Magnetization curves of an Ising model on the A15 lattice, with J₁, J₂, J₃ and J₅

The infinite A15 lattice has sites (0,0,0), (2,2,2) of type A and (0,2,−1), (2,−1,0), (2,1,0), (0,2,1), (−1,0,2), (1,0,2) of type B, repeated with periods (4,0,0), (0,4,0) and (0,0,4), with metric R² = x² + y² + z². Each site has a spin σ = ±1, and H = Σ J σᵢσⱼ, counting each pair once, with couplings labelled by symmetry class.

class | R² | example | pairs per site
1 | 4 | (2,−1,0) to (2,1,0), B–B | 3/4
2 | 5 | (0,0,0) to (2,1,0), A–B | 3
3 | 6 | (2,1,0) to (0,2,1), B–B | 3
5 | 13 | (0,0,0) to (2,3,0), A–B | 3

Bound the least energy per site E₀ at each magnetization M from 0 to 1, for (J₁, J₂, J₃, J₅) = (6, 4, 4, 1), (6, 5, 2, 1) and (6, 3, 4, 1).

With spatial averages M = ⟨σ⟩ and C = ⟨σᵢσⱼ⟩, the energy per site is E = (3/4)J₁C₁ + 3J₂C₂ + 3J₃C₃ + 3J₅C₅. An inequality that holds in every state of a small cluster can be averaged over all the cluster's symmetry images. That makes it a linear constraint on these moments in any configuration, periodic or not. Below, a, b, c, … are the values on a cluster's sites, in order, and brackets give the classes of their pairs. Coexisting domains of two structures attain the chord between their points (M, E). Kanamori's method proves a chord to be E₀ by writing E minus the chord as a sum of nonnegative terms. Overall M = (M_A + 3M_B)/4.

For (6, 4, 4, 1), E = (9/2)C₁ + 12C₂ + 12C₃ + 3C₅. A search of periodic cells suggests these structures, with moments (M_A, M_B, C₁, C₂, C₃, C₅):
I: σ = +1 only at (−1,0,−2), (2,2,−2), (2,−1,0), (0,0,0), (4,0,0), (0,4,0), (0,2,1), (2,−2,2), (5,0,2), (−2,2,2), (2,2,2), (0,−2,3), (0,0,4), (2,1,4), with periods (4,4,4), (4,−4,4), (−4,4,4) (32-site cell); (1, −1/2, 0, −1/2, 0, −1/2); M = −1/8, E = −15/2
II: σ = −1 only at (1,0,−2), (2,2,−2), (−2,−1,0), (0,0,0), (4,0,0), (0,4,0), (2,5,0), (0,2,1), (2,−2,2), (3,0,2), (−2,2,2), (2,2,2), (0,−2,3), (0,0,4), with periods (4,4,4), (4,−4,4), (−4,4,4) (32-site cell); (−1, 1/2, 0, −1/2, 0, −1/2); M = 1/8, E = −15/2
III: σ = −1 only at (3,0,−2), (0,2,−1), (2,−1,0), (0,2,1), (3,0,2), (2,1,4), with periods (4,0,0), (0,4,4), (0,4,−4) (16-site cell); (1, 0, −1/3, 0, −1/3, 0); M = 1/4, E = −11/2
IV: σ = −1 on type A and σ = +1 on type B; (−1, 1, 1, −1, 1, −1); M = 1/2, E = 3/2
V: σ = −1 only at (−1,0,−2), (2,−1,0), (0,2,1), (5,0,2), (0,−2,3), (2,1,4), with periods (4,4,4), (4,−4,4), (−4,4,4) (32-site cell); (1, 1/2, 0, 1/2, 0, 1/2); M = 5/8, E = 15/2
VI: σ = +1 everywhere; (1, 1, 1, 1, 1, 1); M = 1, E = 63/2

On the triangle a (0,0,0), b (2,1,0), c (3,0,2) [types ABB; ab in class 2; bc in 3; ac in 5], ⟨(a+b+c)²⟩ = 3 + 2C₂ + 2C₃ + 2C₅ ≥ 1, as the sum is odd, so L₁ = 1 + C₂ + C₃ + C₅ ≥ 0.
On the triangle a (0,0,0), b (2,1,0), c (0,2,1) [types ABB; ab, ac in 2; bc in 3], (a+b+c)² ≥ 1 gives L₂ = 1 + 2C₂ + C₃ ≥ 0.
On a (2,−1,0), b (0,0,0), c (2,1,0), d (1,0,2), e (3,0,2) [types BABBB; ac, de in 1; ab, bc, bd in 2; ad, ae, cd, ce in 3; be in 5], ⟨(a+b+c+d+e)²⟩ = 5 + 4C₁ + 6C₂ + 8C₃ + 2C₅ ≥ 1, so L₃ = 2 + 2C₁ + 3C₂ + 4C₃ + C₅ ≥ 0.
Chord I–II is exact, as E + 15/2 = (3/4)L₁ + (9/4)L₂ + (9/4)L₃ ≥ 0.
On the tetrahedron a (0,0,0), b (2,1,0), c (0,2,1), d (1,0,2) [types ABBB; ab, ac, ad in 2; bc, bd, cd in 3], ⟨(a+b+c+d−1)²⟩ = 5 − 2M_A − 6M_B + 6C₂ + 6C₃ ≥ 1, so L₄ = 2 − M_A − 3M_B + 3C₂ + 3C₃ ≥ 0.
On the tetrahedron a (0,0,0), b (2,1,0), c (2,3,0), d (0,2,1) [types ABBB; bc in 1; ab, ad in 2; bd, cd in 3; ac in 5], ⟨(a+b+c+d−1)²⟩ = 5 − 2M_A − 6M_B + 2C₁ + 4C₂ + 4C₃ + 2C₅ ≥ 1, so L₅ = 2 − M_A − 3M_B + C₁ + 2C₂ + 2C₃ + C₅ ≥ 0.
On the tetrahedron a (2,−1,0), b (0,0,0), c (2,1,0), d (1,0,2) [types BABB; ac in 1; ab, bc, bd in 2; ad, cd in 3], ⟨(a+b+c+d−1)²⟩ = 5 − 2M_A − 6M_B + 2C₁ + 6C₂ + 4C₃ ≥ 1, so L₆ = 2 − M_A − 3M_B + C₁ + 3C₂ + 2C₃ ≥ 0.
Chord II–III is exact, as E − (16M − 19/2) = (3/4)L₃ + L₄ + (9/4)L₅ + (3/4)L₆ ≥ 0.
On (0,0,0), (2,3,0) [types AB; in class 5], L₇ = ⟨(1−a)(1−b)⟩ = 1 − M_A − M_B + C₅ ≥ 0.
On the sites of L₃, ⟨(a+b+c+d+e−2)²⟩ = 9 − 4M_A − 16M_B + 4C₁ + 6C₂ + 8C₃ + 2C₅ ≥ 1, so L₈ = 4 − 2M_A − 8M_B + 2C₁ + 3C₂ + 4C₃ + C₅ ≥ 0.
Chord III–IV is exact, as E − (28M − 25/2) = L₄ + (3/2)L₆ + (3/2)L₇ + (3/2)L₈ ≥ 0.
On (0,0,0), (2,1,0) [types AB; in class 2], L₉ = ⟨(1−a)(1−b)⟩ = 1 − M_A − M_B + C₂ ≥ 0.
On (2,1,0), (0,2,1) [types BB; in class 3], L₁₀ = ⟨(1−a)(1−b)⟩ = 1 − 2M_B + C₃ ≥ 0.
On (2,−1,0), (2,1,0) [types BB; in class 1], L₁₁ = ⟨(1−a)(1−b)⟩ = 1 − 2M_B + C₁ ≥ 0.
Chord IV–V is exact, as E − (48M − 45/2) = (3/2)L₇ + (3/2)L₈ + (15/2)L₉ + 6L₁₀ + (3/2)L₁₁ ≥ 0.
Chord V–VI is exact, as E − (64M − 65/2) = 3L₇ + 12L₉ + 12L₁₀ + (9/2)L₁₁ + (1 − M_A) ≥ 0.

So in a field, with energy E − hM, M = 1/8 for 0 < h < 16, M = 1/4 for 16 < h < 28, M = 1/2 for 28 < h < 48, M = 5/8 for 48 < h < 64 and M = 1 for h > 64. A linear program at fixed M also bounds E₀, starting from the range that the one-site moments leave each term alone (Fréchet's inequalities). The table gives its bound at the M of II, III, IV and V as larger clusters are admitted, and the worst gap there, relative to the 1023/128 by which II beats a random arrangement with the same M, which has E = 63/128.

M | 1/8 | 1/4 | 1/2 | 5/8 | gap
each term alone (Fréchet) | −24 | −33/2 | −1/2 | 15/2 | 206%
plus L on ≤ 3 sites | −33/2 | −33/2 | −1/2 | 15/2 | 138%
plus L on ≤ 4 sites | −9 | −37/6 | −1/2 | 15/2 | 25%
plus L on ≤ 5 sites | −15/2 | −11/2 | 3/2 | 15/2 | 0

For (6, 5, 2, 1), E = (9/2)C₁ + 15C₂ + 6C₃ + 3C₅. The candidates are:
I: M = −1/8, E = −9
II: M = 1/8, E = −9
IV: M = 1/2, E = −15/2
VI: M = 1, E = 57/2

On (2,−1,0), (0,0,0), (2,1,0) [types BAB; ac in 1; ab, bc in 2], (a+b+c)² ≥ 1 gives L₁₂ = 1 + C₁ + 2C₂ ≥ 0.
Chord I–II is exact, as E + 9 = (21/8)L₁ + (15/8)L₂ + (3/8)L₃ + (15/4)L₁₂ ≥ 0.
Chord II–IV is exact, as E − (4M − 19/2) = 3L₁ + L₄ + (9/2)L₁₂ ≥ 0.
Chord IV–VI is exact, as E − (72M − 87/2) = 3L₇ + 15L₉ + 6L₁₀ + (9/2)L₁₁ + 15(1 − M_B) ≥ 0.
So M = 1/8 for 0 < h < 4, M = 1/2 for 4 < h < 72 and M = 1 for h > 72.

For (6, 3, 4, 1), E = (9/2)C₁ + 9C₂ + 12C₃ + 3C₅. The candidates are:
VII: σ = −1 only where 3y + z ≡ 1, 2, 3, 6 mod 8 (16-site cell); (1, −1/3, 1/3, −1/3, −1/3, −1/3); M = 0, E = −13/2
III: M = 1/4, E = −11/2
VIII: σ = −1 only where 2x + y + z ≡ 1, 3 mod 8 (16-site cell); (1, 1/3, 1/3, 1/3, −1/3, 1/3); M = 1/2, E = 3/2
V: M = 5/8, E = 6
VI: M = 1, E = 57/2

On a (1,0,−2), b (3,0,−2), c (2,2,−2), d (0,2,−1), e (4,2,−1), f (2,−1,0), g (0,0,0), k (4,0,0), l (2,1,0), m (2,3,0), o (0,2,1), p (4,2,1), r (1,0,2), s (3,0,2), t (2,2,2) [types BBABBBAABBBBBBA], add these lines, whose means follow the arrows:
  −(c + g + k + t) → −4M_A
  −(a + b + d + e + o + p + r + s) − 4l → −12M_B
  4(fl + lm) + 2(ab + do + ep + rs) → 16C₁
  3(cl + gl + kl + lt) + ac + ag + bc + bk + cd + ce + cm + dg + ek + fg + fk + go + gr + kp + ks + mt + ot + pt + rt + st → 32C₂
  3(al + bl + dl + el + lo + lp + lr + ls) + 2(af + bf + dm + em + fr + fs + mo + mp) + ad + be + or + ps → 44C₃
  ak + bg + cf + co + cp + dt + et + ft + gm + gs + km + kr → 12C₅
Over 2¹⁵ states the least sum is −24, so L₁₃ = 6 − M_A − 3M_B + 4C₁ + 8C₂ + 11C₃ + 3C₅ ≥ 0.
Chord VII–III is exact, as E − (4M − 13/2) = (3/4)L₃ + (1/4)L₄ + (3/4)L₁₃ ≥ 0.
On (2,1,0), (0,2,1), (1,0,2) [types BBB; all pairs in class 3], (a+b+c)² ≥ 1 gives L₁₄ = 1 + 3C₃ ≥ 0.
Chord III–VIII is exact, as E − (28M − 25/2) = (1/4)L₄ + (3/4)L₇ + (9/4)L₈ + (3/2)L₉ + (3/4)L₁₄ ≥ 0.
Chord VIII–V is exact, as E − (36M − 33/2) = (3/4)L₇ + (9/4)L₈ + (9/4)L₉ + 3L₁₀ + (3/2)(1 − M_A) ≥ 0.
Chord V–VI is exact, as E − (60M − 63/2) = 3L₇ + 9L₉ + 12L₁₀ + (9/2)L₁₁ + 3(1 − M_A) ≥ 0.
So M = 0 for 0 < h < 4, M = 1/4 for 4 < h < 28, M = 1/2 for 28 < h < 36, M = 5/8 for 36 < h < 60 and M = 1 for h > 60.

The searches whose results were kept took 0.7 s, with candidate clusters and inequalities already listed.